NO¹⁴⁺ at a bond length of 0.6: a short moment bootstrap, with its complete proof

An electron moves around two fixed nuclei on the z axis: A, of charge 8, at z = −0.3, and B, of charge 7, at z = 0.3. Its distances are a from A and b from B. E is the ground-state energy. In atomic units, without the constant Coulomb energy between A and B,
  H = −∇²/2 + V, with V = −8/a − 7/b.
A large variational calculation gives a computed E, which guides the searches but is not used in the proofs. The task is to bound E from both sides without a basis set, by a proof that can be checked by hand.

Use the prolate spheroidal coordinates λ = 5(a + b)/3 and μ = 5(a − b)/3, and let p = λ² − μ², so that λ ≥ 1, −1 ≤ μ ≤ 1 and V = 10μ/(3p) − 50λ/p. The lowest state is unique and has no nodes, so it is a function of λ and μ. With Δ = ∇²,
  |∇λ|² = 100(λ² − 1)/(9p), |∇μ|² = 100(1 − μ²)/(9p), ∇λ·∇μ = 0, Δλ = 200λ/(9p), Δμ = −200μ/(9p).

Let ψ be the lowest state, ⟨X⟩ the mean of X with weight |ψ|², and g = ∇ ln ψ. For any function f, ⟨f(H − E)⟩ = 0, which after integrating by parts reads
  ⟨f|g|²/2 + f(V − E) − Δf/4⟩ = 0.
For any vector field Y, integrating by parts gives
  ⟨Y·g + div Y/2⟩ = 0,
where div(h∇v) = ∇h·∇v + hΔv. Here Y and ∇f must stay bounded near the charges, have no jumps, and grow at most like a power, so that no boundary term is left. The bootstrap keeps a few of these identities, forgets that they come from a wave function, and allows any probability distribution of the configuration and of g that satisfies them. The bound is the lowest energy of any allowed distribution. An identity that this distribution already satisfies can't improve it alone. One that it violates may not either, if other distributions tie with it. To prove a bound, add the identities with multipliers, so that f and Y become sums. Completing the square in g gives
  ⟨f(V − E) − Δf/4 + div Y/2 − |Y|²/(2f)⟩ ≤ 0, provided that f ≥ 0.
So if the function in these brackets is nowhere negative with E₀ in place of E, then (E − E₀)⟨f⟩ ≥ 0, and E ≥ E₀. “Proved” means that this was verified rigorously for all configurations by Bernstein subdivision. Proved bounds are rounded outwards, the window comes from the printed bounds, and its percentage is rounded up. Limits are for ε → 0⁺, and a vanishing probability can still add to a mean that is large there. The distributions are rounded, so they meet even the kept identities only to within about 3% of their terms.

Each round scans a list of 18 simple identities for single additions, taking each f with its matching Y. It also looks for groups, by adding all the identities up to some degree and, if they gain, dropping the least useful in turn. It sets aside additions that gain too little, are numerically doubtful, or would bring more than 6 new identities or 11 in all. Of the rest it keeps the one with the largest estimate of ln(old gap/new gap)/(n + 1), even if another has a better bound. Here n is the number of identities added, and the gap is to the computed E. Any other additions shown are picked afterwards, and only if their bounds are worse and don't nearly tie. The tests on the distributions also come afterwards, and play no part in the choice.

Start with (1) and (2):
  (1) f = 1: ⟨|g|²⟩/2 + 10⟨μ/p⟩/3 − 50⟨λ/p⟩ − E = 0.
  (2) Y = ∇λ: ⟨∇λ·g⟩ + 100⟨λ/p⟩/9 = 0.
With f = 1 and Y = 4.8∇λ, E ≥ −128 is proved.
The allowed distribution with the lowest energy is about this one (computed), which no wave function has:
  probability 1 at λ = 1/ε + 1, μ = 0 (far away, in the midplane), with g = −4.8∇λ
  probability 9.6ε at λ = 1, μ = ε − 1 (at A), with g = −4.8∇λ

Round 1. Some of the candidate identities, tested on this distribution with E = −128:
  (3) Y = ∇μ: ⟨∇μ·g⟩ − 100⟨μ/p⟩/9 = 0.
    Here the left side is 0 + 53.3 ≈ 53.3.
  (4) Y = μ∇μ: ⟨μ∇μ·g⟩ + 50⟨1/p⟩/9 − 50⟨μ²/p⟩/3 = 0.
    Here the left side is 0 + 26.7 − 80.0 ≈ −53.3.
  (5) Y = μ²∇μ: ⟨μ²∇μ·g⟩ + 100⟨μ/p⟩/9 − 200⟨μ³/p⟩/9 = 0.
    Here the left side is 0 − 53 + 107 ≈ 54.
  (6) f = μ: ⟨μ|g|²⟩/2 + 50⟨μ/p⟩/9 − 50⟨λμ/p⟩ + 10⟨μ²/p⟩/3 − E⟨μ⟩ = 0.
    Here the left side is 0 − 27 + 240 + 16 + 0 ≈ 229.
  (7) Y = μ∇λ: ⟨μ∇λ·g⟩ + 100⟨λμ/p⟩/9 = 0.
    Here the left side is 0 − 53.3 ≈ −53.3.
Adding identities to those kept so far would give (computed):
  (3): E ≥ −112
  (4): E ≥ −50
  (5): E ≥ −112
  (6) and (7): E ≥ −120
Keep (4). With f = 1 and Y = 2.73∇λ − 2.4μ∇μ, E ≥ −49.6 is proved.
The allowed distribution with the lowest energy is about this one (computed), which no wave function has:
  probability 1 at λ = 1.2, μ = −0.83 (0.11 from A), with g = −2.73∇λ − 1.99∇μ

Round 2. Some of the candidate identities, tested on this distribution with E = −49.6:
  (7) as above.
    Here the left side is 14.7 − 14.7 ≈ 0.0.
  (8) Y = μ²∇λ: ⟨μ²∇λ·g⟩ + 100⟨λμ²/p⟩/9 = 0.
    Here the left side is −12.2 + 12.2 ≈ 0.0.
  (9) f = μ²: ⟨μ²|g|²⟩/2 − 50⟨1/p⟩/9 + 50⟨μ²/p⟩/3 − 50⟨λμ²/p⟩ + 10⟨μ³/p⟩/3 − E⟨μ²⟩ = 0.
    Here the left side is 23.0 − 7.4 + 15.3 − 55.0 − 2.5 + 34.2 ≈ 7.6.
  (10) Y = λ∇μ: ⟨λ∇μ·g⟩ − 100⟨λμ/p⟩/9 = 0.
    Here the left side is −11.0 + 14.7 ≈ 3.7.
  (3) as above.
    Here the left side is −9.2 + 12.3 ≈ 3.1.
  (11) f = λ²: ⟨λ²|g|²⟩/2 + 50⟨1/p⟩/9 − 50⟨λ²/p⟩/3 − 50⟨λ³/p⟩ + 10⟨λ²μ/p⟩/3 − E⟨λ²⟩ = 0.
    Here the left side is 48 + 7 − 32 − 115 − 5 + 71 ≈ −26.
  (12) Y = λ²∇λ: ⟨λ²∇λ·g⟩ + 200⟨λ³/p⟩/9 − 100⟨λ/p⟩/9 = 0.
    Here the left side is −25.6 + 51.1 − 17.8 ≈ 7.7.
Adding identities to those kept so far would give (computed):
  (7): no gain (meaning under about 1% of what is left to gain)
  (8) and (9): E ≥ −46.5
  (10): E ≥ −48.4
  (3): E ≥ −48.3
  (11) and (12): no gain
Keep (8) and (9). Leaving one of them out would give, for example (computed):
  (8) alone: no gain
  (9) alone: E ≥ −48.8
With none left out, the optimum is near f = 1 + 0.673μ² and Y = (2.61 + 1.76μ²)∇λ − 3.05μ∇μ.
The search goes on, and adds identities in two more rounds. A short proof is then sought for each round in turn, from the last back, and this is the latest round that gives one. The best bound proved along the way, by Bernstein subdivision, is E ≥ −44.92, with f = 1 − 0.146λ − 0.268μ + 0.03λ² + 0.32μ² and Y = (2.15 − 0.7μ + 0.87μ²)∇λ + (0.7 − 0.02λ − 2.17μ)∇μ.

For a short proof, settle for E₀ = −46.8. Try larger and larger scales for the multipliers, rounding them to whole numbers one at a time and optimizing the rest again. The shortest proof found has f = 15 + 10μ² and Y = (39 + 26μ²)∇λ − 46μ∇μ. Then
  Δf = 2000(1 − 3μ²)/(9p)
  div Y = −200(23 − 39λ − 69μ² − 26λμ²)/(9p)
  |Y|² = 100(39 + 26μ²)²(λ² − 1)/(9p) + 211600μ²(1 − μ²)/(9p)
  U = f(V − E₀) − Δf/4 + div Y/2 = 2(1053p(3 + 2μ²) − 25(56 + 57λ − 9μ − 168μ² + 38λμ² − 6μ³))/(9p)
No term of f is negative, so it remains to show that 2fU ≥ |Y|². Multiply by D = 9(λ² − μ²), which is positive:
  2DU = −5600 − 5700λ + 900μ + 12636λ² + 4164μ² − 3800λμ² + 600μ³ + 8424λ²μ² − 8424μ⁴
  D|Y|² = −152100 + 152100λ² + 8800μ² + 202800λ²μ² − 279200μ⁴ + 67600λ²μ⁴
  N = D(2fU − |Y|²) = 68100 − 85500λ + 13500μ + 37440λ² − 2340μ² − 114000λμ² + 18000μ³ + 49920λ²μ² + 194480μ⁴ − 38000λμ⁴ + 6000μ⁵ + 16640λ²μ⁴ − 84240μ⁶
N/(Df²) is lowest near λ = 1.2, μ = −0.64, so try simple squares, including some that are small there, along with factors that can't be negative in any configuration, and choose among them by linear programming:
  N = 3400(1 − μ²)(2 − 5μ²)² + (1022 + 1350μ² + 457μ⁴)(7 − 6λ)² + 25(2 + 3μ)²(44 + λ²) + 405(1 − 2μ²)² + (233 + 1275μ² + 23μ⁴)(λ² − 1) + 15(1 − μ²)²(20λ + 11λ² + 17μ²) + 6000μ²(1 + μ)³ + 150(1 − μ)²(λ² − 1) + 48λ + 88λμ⁴ + 505μ⁶
In the final forms, every term is a product of squares and of factors that are nonnegative in the allowed ranges, so N ≥ 0 everywhere, and E ≥ −46.8.

For an upper bound, try ψ = P exp(−S), with S = αλ and P a polynomial. With the parameters optimized (computed), a constant polynomial gives −37.89. Add up to three more terms, one at a time, for as long as each closes at least 5% of the gap to the computed E and leaves the working short.
For the first of them, 10 candidates are tried. The best, and a few of those that do clearly worse, would give:
  λ²μ²: −42.03
  λμ: −38.90
  μ²: −42.35
Keep μ².
The other nine are tried for the next term, and are listed in the same way:
  λ³: −42.35
  λ²μ²: −42.35
  λμ: −43.23
  μ: −43.45
Keep μ.
The other eight are tried for the next term, and are listed in the same way:
  λ²: −43.45
  μ³: −44.00
  λ: −43.45
  λ³: −43.45
Keep μ³.

Take S = 18λ/7 and P = 3 + 9μ² − 4μ − 5μ³. By the variational principle E ≤ ⟨WP² + |∇P|²/2⟩/⟨P²⟩, where ⟨X⟩ is now the mean of X with weight exp(−2S). Here
  W = V + ΔS/2 − |∇S|²/2 = 10(540 − 315λ + 49μ − 540λ²)/(147p)
  P² = 9 − 24μ + 70μ² − 102μ³ + 121μ⁴ − 90μ⁵ + 25μ⁶
  |∇P|²/2 = 50(16 − 144μ + 428μ² − 396μ³ − 219μ⁴ + 540μ⁵ − 225μ⁶)/(9p)
The volume element is proportional to λ² − μ², with μ from −1 to 1 and λ from 1 to ∞. Every integrand is then a polynomial times exp(−kλ), and the integrals Aₙ of λⁿ exp(−kλ) obey Aₙ = A₀ + nAₙ₋₁/k.
With the exact means, ⟨P²⟩ ≈ 45.051 and ⟨WP² + |∇P|²/2⟩ ≈ −1982.0, which proves E ≤ −43.99.

Together, −46.8 ≤ E ≤ −43.99, a window of 2.81. The continuum starts at 0, so the state is bound, and the window is at most 6.4% of its binding energy.